Ground-state energy in 10 dimensions of jellium with the Riesz repulsion 1/r⁹

Identical classical particles lie in 10 dimensions at mean density 1, with the pair energy v(r) = 1/r⁹. A uniform neutralizing background removes the k = 0 Fourier component. Bound e₀, the infimum of the energy per particle e over all periodic configurations, with any cell and any number of particles in it.

Bounds are rounded outwards (lower ones down, upper ones up). Gaps come from the printed bounds.

The potential is a mixture of Gaussians, v = ∫ exp(−τr²) dμ with dμ = τ^(7/2) dτ/Γ(9/2). Each is positive and has a positive transform, so it contributes at least the larger of 0 and [(π/τ)⁵ − 1]/2, before the background is subtracted. So split v at τ = π into the narrow part s = Γ(9/2, πr²)/(Γ(9/2) r⁹) and the wide part w, with ŵ(k) = ∫₀^π (π/τ)⁵ exp(−π²k²/τ) dμ. Poisson summation gives
e = b + ½ Σ n s(r) + ½ Σ m ŵ(k),
where n is the mean number of partners at distance r, m ≥ 0 is the Bragg intensity at |k| > 0 (1 for each reciprocal vector of a lattice), and transforms use exp(−2πik·x). Both sums are nonnegative, as in Onsager's argument, so e₀ ≥ b = [−ŝ(0) − w(0)]/2 ≈ (−29.6866 − 3.2985)/2, which rounds down to −16.4926.

Crystals, with both sums taken over all shells and their tails bounded:
crystal | first two r (n) | ½ Σ n s | first two k (m) | ½ Σ m ŵ | e, at most
D₁₀⁺ | 1.414 (180), 1.581 (512) | 1.0443 | 1.414 (180), 1.581 (512) | 0.5573 | −14.890
D₁₀ | 1.32 (180), 1.866 (3380) | 2.135 | 1.072 (20), 1.516 (180) | 1.238 | −13.119
A₁₀ | 1.254 (110), 1.774 (1980) | 2.6847 | 1.075 (22), 1.442 (110) | 1.3535 | −12.454
D₁₀* | 1.072 (20), 1.516 (180) | 3.6967 | 1.32 (180), 1.866 (3380) | 0.9925 | −11.803
A₁₀* | 1.075 (22), 1.442 (110) | 4.00744 | 1.254 (110), 1.774 (1980) | 1.15719 | −11.327
ℤ¹⁰ | 1 (20), 1.414 (180) | 7.942 | 1 (20), 1.414 (180) | 2.246 | −6.304

The sums can't both be small. For any radial Schwartz function g, Σ n g(r) − Σ m ĝ(k) = ĝ(0) − g(0), so g ≤ s and ĝ ≥ −ŵ give Cohn and Kumar's bound e₀ ≥ b + [ĝ(0) − g(0)]/2. One shell, the same in r and k, satisfies this identity for every cubic in x = πr² times e⁻ˣ if 2x² − 21x + 42 = 0 and n = m = eˣ/((2/5)x − 1). The larger root is x = 7.812, so r = 1.5769 and n = 1162. A cubic can thus gain at most (1162/2)(0.001247 + 0.0007275), which rounds up to 1.15. With x = πr² and y = πk², the transform takes x, x², x³ times e⁻ˣ to 5 − y, 30 − 12y + y², 210 − 126y + 21y² − y³ times e⁻ʸ. So
g = (−0.2445 + 0.1505x + 0.1885x² − 0.01965x³) e⁻ˣ has
ĝ = (2.0365 + 0.0634y − 0.22415y² + 0.01965y³) e⁻ʸ.
Interval arithmetic proves both inequalities for this pair, which gains 1.1405: e₀ ≥ −15.36.

Optimized polynomials, verified in the same way. Gaps are relative to the correlation energy, 14.89, by which the upper bound undercuts the 0 of uncorrelated particles. The shells (uncertified) are the first with a weight over 0.001 in the relaxed optimum, the cheapest n, m ≥ 0 that obey Poisson's formula to that degree. No configuration need have them.
degree | r (n) | k (m) | lower bound | gap | seconds
3 | 1.577 (1162) | 1.577 (1162) | −15.346 | 3.1% | 0.06
7 | 1.521 (723), 2.152 (1.64×10⁴) | 1.521 (723), 2.153 (1.64×10⁴) | −15.131 | 1.6% | 0.08
11 | 1.509 (649), 2.086 (10338) | 1.509 (649), 2.086 (10338) | −15.085 | 1.3% | 0.1
19 | 1.505 (626), 2.062 (8640) | 1.505 (626), 2.062 (8640) | −15.071 | 1.2% | 0.1
31 | 1.505 (624), 2.06 (8465) | 1.504 (624), 2.06 (8465) | −15.069 | 1.2% | 0.2
So −15.069 ≤ e₀ ≤ −14.890.

On the D₁₀⁺ crystal, the slack n (s − g)/2 or m (ŵ + ĝ)/2 of the last g is shared as 38.0% at r = 1.414, 15.5% at r = 1.581, 2.1% at r = 2, 26.6% at k = 1.414, 12.4% at k = 1.581, 1.9% at k = 2 and 3.5% farther out.

With the g of degree 31, Σ n (s − g) is at most twice the gap of 0.179 in any configuration at least as good as the best crystal here. For r ≤ 1.2, s − g ≥ 0.046, so a particle averages at most 7.8 partners there, where an ideal gas has 16.